Pairing of 8 active spin-½ fermions in an evenly spaced ladder of 4-fold levels: quasi-spin bounds

The model keeps five levels at ε = 0, 1, 2, 3, 4 (in model units), with room for Ω = 2, 2, 2, 2, 2 time-reversed pairs. All 8 spin-½ fermions are paired (seniority 0). With p_j pairs in level j, and S₊ = Σ S_j₊ creating a pair in any state,
H = 2 p₂ + 4 p₃ + 6 p₄ + 8 p₅ − G S₊S₋, G = 1.
Bound the lowest energy E in this sector.

Bounds are rounded outwards (lower ones down, upper ones up), and the terms that go into them to the safe side. Gaps come from the printed numbers, unless stated otherwise.

The levels are quasi-spins 1, 1, 1, 1, 1, with S_j₊S_j₋ = p_j(Ω_j − p_j + 1). The Fermi sea p = (2, 2, 0, 0, 0) gives E ≤ 4 − 1·(2·1 + 2·1) = 0. The total quasi-spin is ≤ 5, so its Casimir gives S₊S₋ ≤ 4·7 = 28 and E ≥ 4 − 1·28 = −24. The state φ that attains 28 fills each level to 2/5, and has energy (2/5)·40 − 28 ≤ −12.00.

Cauchy–Schwarz. With weights w = 0.22, 0.23, 0.22, 0.18, 0.15 of sum 1, S₊S₋ ≤ Σ S_j₊S_j₋/w_j, so H ≥ Σ f_j(p_j) with convex f_j:
f₁ = −(1/0.22) p(3 − p), increments −9.09, 0
f₂ = 2 p − (1/0.23) p(3 − p), increments −6.70, 2.00
f₃ = 4 p − (1/0.22) p(3 − p), increments −5.09, 4.00
f₄ = 6 p − (1/0.18) p(3 − p), increments −5.11, 6.00
f₅ = 8 p − (1/0.15) p(3 − p), increments −5.33, 8.00
The 4 smallest increments end at −5.11 (next: −5.09) and give p = (1, 1, 0, 1, 1), so E ≥ −9.091 − 6.696 + 0 − 5.112 − 5.334 ≥ −26.24.

Schur complement. The state φ draws 4 of 10 places without replacement, so its energy variance is (4·6/9)·[240/10 − (40/10)²] ≤ 21.334. Orthogonal to φ the quasi-spin is ≤ 4, so S₊S₋ ≤ 3·6 and H ≥ 4 − 1·18 = −14. The lower root of (−12 − E)(−14 − E) = 21.334 gives E ≥ −17.73.

Two-level pieces. Write H as a sum of four pieces, each with one step of the spectrum and a share of G, so that E is at least the sum of their minima. With q pairs above level k, a piece is tridiagonal in q, for two quasi-spins that Perron–Frobenius makes maximal.
k | piece | quasi-spins | q | lowest ≥
1 | 2 q − 0.24 S₊S₋ | 1, 4 | 2 to 4 | −1.053
2 | 2 q − 0.31 S₊S₋ | 2, 3 | 0 to 4 | −4.731
3 | 2 q − 0.28 S₊S₋ | 3, 2 | 0 to 4 | −5.506
4 | 2 q − 0.17 S₊S₋ | 4, 1 | 0 to 2 | −3.903
Piece 1 has diagonal (0.16, 1.2, 3.2) and off-diagonal −0.24·(6, √40). Shifted by 1.053, its pivots are 1.21, 0.544, 0.014 > 0.
Piece 2 has diagonal (−1.24, −1.72, −0.96, 1.04, 4.28) and off-diagonal −0.31·(√24, √60, √72, √48). Shifted by 4.731, its pivots are 3.49, 2.35, 1.32, 0.520, 0.14 > 0.
Piece 4 has diagonal (−3.4, −1.4, 1.28) and off-diagonal −0.17·(√40, 6). Shifted by 3.903, its pivots are 0.503, 0.205, 0.10 > 0.
Summing all four, E ≥ −15.20.

Barta. No off-diagonal element of H is positive, so E is at least the least local energy Hψ/ψ of any ψ > 0. With the amplitude Π x_j^p_j on each placement of the 4 pairs, Hψ/ψ = Σ 2ε_j p_j − G[4 + (Σ p_j/x_j)(Σ (Ω_j − p_j) x_j)]. For x = 1, 0.823, 0.647, 0.552, 0.472, the five lowest of the 45 fillings p and the highest are
(0, 0, 0, 2, 2): 28 − 1·(4 + 7.861·4.94) ≥ −14.84
(0, 0, 2, 2, 0): 20 − 1·(4 + 6.7144·4.59) ≥ −14.82
(0, 0, 2, 0, 2): 24 − 1·(4 + 7.329·4.75) ≥ −14.82
(2, 0, 2, 0, 0): 8 − 1·(4 + 5.092·3.694) ≥ −14.81
(2, 2, 0, 0, 0): 4 − 1·(4 + 4.431·3.342) ≥ −14.81
(2, 0, 0, 0, 2): 16 − 1·(4 + 6.238·4.044) ≥ −13.23
So E ≥ −14.84.

The projected BCS state (S₁₊ + 0.81 S₂₊ + 0.66 S₃₊ + 0.54 S₄₊ + 0.45 S₅₊)⁴|0⟩/4! has a squared norm of about 12.2, the t⁴ coefficient of (1 + t)² (1 + 0.6561 t)² (1 + 0.4356 t)² (1 + 0.2916 t)² (1 + 0.2025 t)². It has ⟨p⟩ ≈ 1.23, 0.998, 0.771, 0.573, 0.426 and, from unrounded values, Σ 2ε_j⟨p_j⟩ ≤ 11.92818 and ⟨S₊S₋⟩ ≥ 26.01798, so E ≤ 11.92818 − 1·26.01798 ≤ −14.0898. Barta's least and greatest local energies Hψ/ψ for a converged ψ > 0 (45 components, 10 ms) give −14.0936 ≤ E ≤ −14.0935, with ⟨p⟩ ≈ 1.23, 1.00, 0.766, 0.570, 0.425. That upper bound is a gain of 14.0935 on the sea, of which this projected state misses 0.026%.

The column G = 1 gives the gap from each lower bound above to −14.0935, as a share of that gain. The other two use their own gains, and retuned, unrounded bounds.
method | G = 0.25 | G = 1 | G = 4 | time
Casimir | 752% | 70% | 14% | <1 ms
Cauchy–Schwarz | 281% | 86% | 57% | 20 ms
Schur | 664% | 26% | 0.25% | <1 ms
two-level pieces | 139% | 7.9% | 0.37% | 30 ms
Barta | 93% | 5.3% | 0.24% | 10 ms